The best order of 4 unequal parallel dipoles in a linear harmonic trap

4 classical particles move on the x axis: 1 of kind A (moment q = 1, trap energy 0.5x² − 0.2x), 2 of kind B (moment q = 3, trap energy 1.5x²) and 1 of kind C (moment q = 4, trap energy 2x² − 2x). A pair at distance r adds qq′/r³. Find the order in the ground state, and enclose its energy E₀.

Bounds, including the cost of other orders, are rounded outwards (lower ones down, upper ones up), and the closest rival's energy down and its slack up. Percentages come from the printed bounds.

In a fixed order each pair energy is convex in x′ − x, so it lies above its tangent at trial positions, a constant force 3qq′/r⁴. The particles then decouple. With G the net force on one from the others and the linear term, minimizing kx²/2 − Gx, where k = q, gives E ≥ E_trial − Σ (kx − G)²/(2k) for that whole order. Take BBCA at −1.77, −0.24, 1.35, 2.83. For each later particle, a row gives the distance, the pair energy and the force on that particle.
B₁ | 1.53, 2.5129, 4.927 | 3.12, 0.3951, 0.38 | 4.6, 0.0308, 0.02
B₂ | 1.59, 2.9853, 5.633 | 3.07, 0.1037, 0.101
C₃ | 1.48, 1.2339, 2.501
particle | G | kx | slack
B₁ | −5.327 | −5.31 | 4.8×10⁻⁵
B₂ | −0.807 | −0.72 | 0.0013
C₃ | 5.512 | 5.4 | 0.0016
A₄ | 2.822 | 2.83 | 3.2×10⁻⁵
The rows' pair energies sum to 2.9388 + 3.089 + 1.2339, and the trap adds 9.1692. The minimum for BBCA is therefore in [16.4279, 16.4309].

trial for BBCA | lower | upper | gap/E₀
equal spacing 1.5 from −1.75, matched to the equilibrium | 15.67 | 16.54 | 5.3%
equilibrium rounded to 0.1 | 15.90 | 16.50 | 3.7%
equilibrium rounded to 0.01 | 16.4279 | 16.4309 | 0.018%
equilibrium rounded to 0.001 | 16.430520 | 16.430556 | 0.00022%

The closest rival, ABBC, taken at −2.57, −1.2, 0.27, 1.89, has the unbalanced forces 0.047, −0.022, −0.116, 0.092, so it can't go below its energy less its slack, 16.855 − 0.005 = 16.85. Certifying all 12 orders at their equilibria, in interval arithmetic, took 0.01 s.
rank | order | spacings | E, at least
1 | BBCA | 1.53, 1.60, 1.48 | 16.430551
2 | ABBC | 1.36, 1.47, 1.63 | 16.854
3 | BBAC | 1.50, 1.14, 1.25 | 17.69
4 | BABC | 1.17, 1.13, 1.60 | 18.07
5 | BCBA | 1.66, 1.52, 1.38 | 18.87
6 | ABCB | 1.38, 1.59, 1.57 | 18.94
7 | BACB | 1.19, 1.23, 1.56 | 20.01
8 | BCAB | 1.64, 1.18, 1.14 | 20.94
9 | ACBB | 1.49, 1.48, 1.47 | 21.91
10 | CBBA | 1.50, 1.42, 1.37 | 22.33
11 | CBAB | 1.49, 1.10, 1.13 | 24.49
12 | CABB | 1.17, 1.07, 1.45 | 25.02
The first equilibrium's energy is at most 16.430552. So 16.430551 ≤ E₀ ≤ 16.430552, and the ground state is BBCA. Any other order costs at least 0.42 more, about 2.6% of E₀.